SU(4) electrons at fillings 1/5, 2/3 and 4/3 of the n = 2 Landau level, above a metal gate

Electrons with four degenerate flavours on the infinite plane are confined to the n = 2 Landau level, with ν particles per flux quantum. Lengths are in magnetic lengths ℓ, and energies in e²/ℓ. A metal plane at distance 1 gives each charge an opposite image. The pair potential is v(r) = 1/r − 1/√(r² + 4), with transform v̂(k) = 2π(1 − exp(−2k))/k. The level's form factor is F = 1 − x + (1/8)x², with x = k². We bound ε, the least interaction energy per particle less the uniform mean field, over all flavour states, in this projected model.

Bounds are rounded outwards: lower ones and their terms down, and upper ones (the trial states' energies) up. Gaps and percentages come from the printed numbers.

The guiding centres Rⱼ have a structure factor s = ⟨|Σⱼ exp(ik·Rⱼ)|²⟩/N ≥ 0, averaged over angles and without the mean density's peak. Write x = k² and [f] = ∫s f exp(−x/2) dx. A particle has on average aₘ = 2ν − 2(−1)ᵐ + [Lₘ] ≥ 0 partners of relative angular momentum m, with Laguerre's Lₘ(x). Swapping a pair's flavours gives −(−1)ᵐ, so the SU(4) generators' structure factor, also nonnegative, has moments [Lₘ]′ = 15/2 − (5/4)aₘ for even m and −15/2 + (3/4)aₘ for odd m. With U = (1 − x + (1/8)x²)² v̂/(4π), ε = ε₀ + [U]/2, where ε₀ = −½∫U exp(−x/2) dx = −0.24913, rounded down. Since s ≥ 0, any W ≤ U has [W] ≤ [U], and any Y ≥ 0 has [Y] ≥ 0. A certificate is a W whose moment the constraints bound from below. Interval arithmetic proves each inequality for all x > 0.

ν = 1/5.
W = 0.0834L₀ − 0.000075L₁ + 0.04515L₂ + 0.018825L₃ + 0.065475L₄ + 0.012725L₅ = 0.2255 − 0.472225x + 0.621725x²/2 − 0.407975x³/6 + 0.1291x⁴/24 − 0.012725x⁵/120 ≤ U
Y = 0.0004L₀ − 0.0001L₁ + 0.0002L₂ − 0.0001L₃ + 0.0001L₄ − 0.0001L₅ = 0.0004 + 0.0001x − 0.0005x²/2 + 0.0007x³/6 − 0.0004x⁴/24 + 0.0001x⁵/120 ≥ 0

x | 0.5 | 1.2 | 2.5 | 5.3 | 7 | 9.5 | 13.4
U | 0.1510 | 0.0002 | 0.1564 | 0.1338 | 0.0029 | 1.252 | 13.77
W | 0.0589 | −0.0001 | 0.1252 | 0.1328 | −0.0372 | 1.105 | 13.73
Y | 0.0004 | 0.0003 | 0.0003 | 0.0016 | 0.0029 | 0.0075 | 0.0602

So [W] − [Y]′ = 0.3176 − 0.451ν + 0.0839a₀ + 0.0454a₂ + 0.0189a₃ + 0.0656a₄ + 0.0128a₅, and ε ≥ −0.24913 + 0.11370 = −0.13543.

ν = 2/3.
W = 0.0516875L₀ + 0.0335L₂ + 0.05046L₄ + 0.00459L₅ = 0.1402375 − 0.29179x + 0.38216x²/2 − 0.24774x³/6 + 0.07341x⁴/24 − 0.00459x⁵/120 ≤ U
Y = 0.00001L₀ ≥ 0

x | 0.5 | 1.2 | 2.5 | 4 | 7.4 | 9.5 | 15 | 20.3
U | 0.1510 | 0.0002 | 0.1564 | 0.2454 | 0.0362 | 1.252 | 25.75 | 115
W | 0.0371 | 0.0001 | 0.0756 | 0.1317 | 0.0362 | 1.166 | 25.21 | 115
Y | 0.00001 | 0.00001 | 0.00001 | 0.00001 | 0.00001 | 0.00001 | 0.00001 | 0.00001

So [W] − [Y]′ = 0.26204 − 0.280475ν + 0.0517a₀ + 0.0335a₂ + 0.05046a₄ + 0.00459a₅, and ε ≥ −0.24913 + 0.03752 = −0.21161.

ν = 4/3. No short certificate was found that gains much.

Upper bounds come from Hartree–Fock states with full flavours and one partly filled. Uniform occupation f of a flavour gives its particles fε₀.

State | ν = 1/5 | ν = 2/3 | ν = 4/3
uniform occupation | −0.0498 | −0.1660 | −0.2076
stripes | −0.0971 (period 6) | −0.1897 (period 6.1) | −0.2194 (period 6.1)
triangular Wigner crystal | −0.1053 | −0.1807 (of holes) | −0.2149
triangular crystal of 2-particle bubbles | −0.1004 | −0.1921 (of holes) | −0.2206
triangular crystal of 3-particle bubbles | −0.0685 | −0.1900 (of holes) | −0.2195
triangular crystal of 4-particle bubbles | – | −0.1813 (of holes) | −0.2152

Optimized lower bounds follow, first from the pair constraints up to a given m, and last with one group of them left out.

Constraints | ν = 1/5 | ν = 2/3 | ν = 4/3 | Time
s ≥ 0 alone | −0.2492 | −0.2492 | −0.2492 | –
m ≤ 1 | −0.2492 | −0.2492 | −0.2492 | 0.1 s
m ≤ 3 | −0.2492 | −0.2492 | −0.2492 | 0.1 s
m ≤ 5 | −0.1311 | −0.2116 | −0.2492 | 0.1 s
m ≤ 7 | −0.1236 | −0.2116 | −0.2492 | 0.2 s
m ≤ 11 | −0.1235 | −0.2115 | −0.2492 | 0.2 s
m ≤ 15 | −0.1234 | −0.2115 | −0.2492 | 0.3 s
m ≤ 19 | −0.1232 | −0.2115 | −0.2492 | 0.3 s
m ≤ 18 without aₘ ≥ 0 | −0.2492 | −0.2492 | −0.2492 | –
m ≤ 19 without the flavour channel | −0.1232 | −0.2115 | −0.2492 | –

With gaps relative to the best trial energy:
At ν = 1/5, −0.1232 ≤ ε ≤ −0.1053 (17%); at maximal polarization, the pair constraints of the one partly filled flavour give no better bound.
At ν = 2/3, −0.2115 ≤ ε ≤ −0.1921 (10%); at maximal polarization, the pair constraints of the one partly filled flavour give ε ≥ −0.2029.
At ν = 4/3, −0.2492 ≤ ε ≤ −0.2206 (13%); at maximal polarization, the pair constraints of the one partly filled flavour give ε ≥ −0.2260.

The first amplitudes at the relaxations' optima are uncertified, and 0 means under 0.0005. They're left out for ν = 4/3.

m | 0 | 1 | 2 | 3 | 4 | 5 | 6 | 7
pseudopotential Vₘ | 0.217 | 0.0963 | 0.128 | 0.0861 | 0.123 | 0.0584 | 0.0375 | 0.0265
ν = 1/5: aₘ with pair constraints | 0 | 0.07 | 0 | 0 | 0 | 0 | 0 | 0
in the best trial state | 0 | 0.01 | 0 | 0.17 | 0 | 0.70 | 0 | 1.39
ν = 2/3: aₘ with pair constraints | 0 | 2.76 | 0 | 1.89 | 0 | 0 | 4.05 | 1.47
in the best trial state | 0 | 2.52 | 0 | 2.19 | 0 | 2.54 | 0 | 2.81